The least kinetic energy at given moments

(a) A state of a particle on the line has ⟨y⟩ = 31/51, ⟨y²⟩ = 37/68, ⟨y³⟩ = 87/136 and ⟨y⁴⟩ = 505/544, where y = e^(−x). Bound the least possible value T of ‖∇ψ‖² for such a state, with ‖ψ‖ = 1.
(b) As in (a), with ⟨y⟩ = 111/124, ⟨y²⟩ = 261/248, ⟨y³⟩ = 1515/992 and ⟨y⁴⟩ = 1305/496.
(c) As in (a), with ⟨y⟩ = 87/74, ⟨y²⟩ = 505/296, ⟨y³⟩ = 435/148 and ⟨y⁴⟩ = 3465/592.

Bounds are rounded outwards (lower ones down, upper ones up). Gaps and percentages come from the rounded numbers as printed.

(a) Every real W(x) gives T ≥ ⟨W′ − W²⟩. For W = ΣaᵢWᵢ that is a·b − a·Ma, with bᵢ = ⟨Wᵢ′⟩ and Mᵢⱼ = ⟨WᵢWⱼ⟩, and it is largest at Ma = b/2.

Take W₁ = 1:
  b₁ = 0
  M₁₁ = 1
That gains nothing.

Add W₂ = y:
  b₂ = ⟨−y⟩ = −31/51
  M₁₂ = ⟨y⟩ = 31/51
  M₂₂ = ⟨y²⟩ = 37/68
The best field is W = 1922/1817 − 3162y/1817, so T ≥ (−(3162/1817)·(−31/51))/2 = 961/1817 > 0.528893.

Add W₃ = y²:
  b₃ = ⟨−2y²⟩ = −37/34
  M₁₃ = ⟨y²⟩ = 37/68
  M₂₃ = ⟨y³⟩ = 87/136
  M₃₃ = ⟨y⁴⟩ = 505/544
The best field is W = −6368y²/84653 − 136050y/84653 + 86162/84653, so T ≥ (−(136050/84653)·(−31/51) − (6368/84653)·(−37/34))/2 > 0.529378.

The given moments are those of ψ = (1 + y/2)φ with φ = y e^(−2y), as follows from ⟨yⁿ⁺¹⟩/⟨yⁿ⟩ = (n + 2)/4 under φ². In those averages
  norm = ⟨y²/4 + y + 1⟩ = 3/32 + 1/2 + 1 = 51/32
  kinetic = ⟨y⁴ + 2y³ − y² − 2y + 1⟩ = 15/32 + 3/4 − 3/8 − 1 + 1 = 27/32
so T ≤ (27/32)/(51/32) = 9/17 < 0.529412.

So 0.529378 ≤ T ≤ 0.529412, a gap of 0.0064% of the upper bound. The successive lower bounds 0.528893 and 0.529378 reach 99.902% and 99.9936% of it.

(b) Take W₁ = 1:
  b₁ = 0
  M₁₁ = 1
That gains nothing.

Add W₂ = y:
  b₂ = ⟨−y⟩ = −111/124
  M₁₂ = ⟨y⟩ = 111/124
  M₂₂ = ⟨y²⟩ = 261/248
The best field is W = 1369/858 − 2294y/1287, so T ≥ (−(2294/1287)·(−111/124))/2 = 1369/1716 > 0.797785.

Add W₃ = y²:
  b₃ = ⟨−2y²⟩ = −261/124
  M₁₃ = ⟨y²⟩ = 261/248
  M₂₃ = ⟨y³⟩ = 1515/992
  M₃₃ = ⟨y⁴⟩ = 1305/496
The best field is W = −8048y²/136157 − 223938y/136157 + 417861/272314, so T ≥ (−(223938/136157)·(−111/124) − (8048/136157)·(−261/124))/2 > 0.798344.

The given moments are those of ψ = (1 + y/2)φ with φ = y^(3/2) e^(−2y), as follows from ⟨yⁿ⁺¹⟩/⟨yⁿ⟩ = (n + 3)/4 under φ². In those averages
  norm = ⟨y²/4 + y + 1⟩ = 3/16 + 3/4 + 1 = 31/16
  kinetic = ⟨y⁴ + 3y³/2 − 39y²/16 − 9y/4 + 9/4⟩ = 45/32 + 45/32 − 117/64 − 27/16 + 9/4 = 99/64
so T ≤ (99/64)/(31/16) = 99/124 < 0.798388.

So 0.798344 ≤ T ≤ 0.798388, a gap of 0.0055% of the upper bound. The successive lower bounds 0.797785 and 0.798344 reach 99.924% and 99.9945% of it.

(c) Take W₁ = 1:
  b₁ = 0
  M₁₁ = 1
That gains nothing.

Add W₂ = y:
  b₂ = ⟨−y⟩ = −87/74
  M₁₂ = ⟨y⟩ = 87/74
  M₂₂ = ⟨y²⟩ = 505/296
The best field is W = 7569/3547 − 6438y/3547, so T ≥ (−(6438/3547)·(−87/74))/2 = 7569/7094 > 1.066957.

Add W₃ = y²:
  b₃ = ⟨−2y²⟩ = −505/148
  M₁₃ = ⟨y²⟩ = 505/296
  M₂₃ = ⟨y³⟩ = 435/148
  M₃₃ = ⟨y⁴⟩ = 3465/592
The best field is W = −20032y²/423799 − 15138y/9017 + 870653/423799, so T ≥ (−(15138/9017)·(−87/74) − (20032/423799)·(−505/148))/2 > 1.067521.

The given moments are those of ψ = (1 + y/2)φ with φ = y² e^(−2y), as follows from ⟨yⁿ⁺¹⟩/⟨yⁿ⟩ = (n + 4)/4 under φ². In those averages
  norm = ⟨y²/4 + y + 1⟩ = 5/16 + 1 + 1 = 37/16
  kinetic = ⟨y⁴ + y³ − 15y²/4 − 2y + 4⟩ = 105/32 + 15/8 − 75/16 − 2 + 4 = 79/32
so T ≤ (79/32)/(37/16) = 79/74 < 1.067568.

So 1.067521 ≤ T ≤ 1.067568, a gap of 0.0044% of the upper bound. The successive lower bounds 1.066957 and 1.067521 reach 99.943% and 99.9956% of it.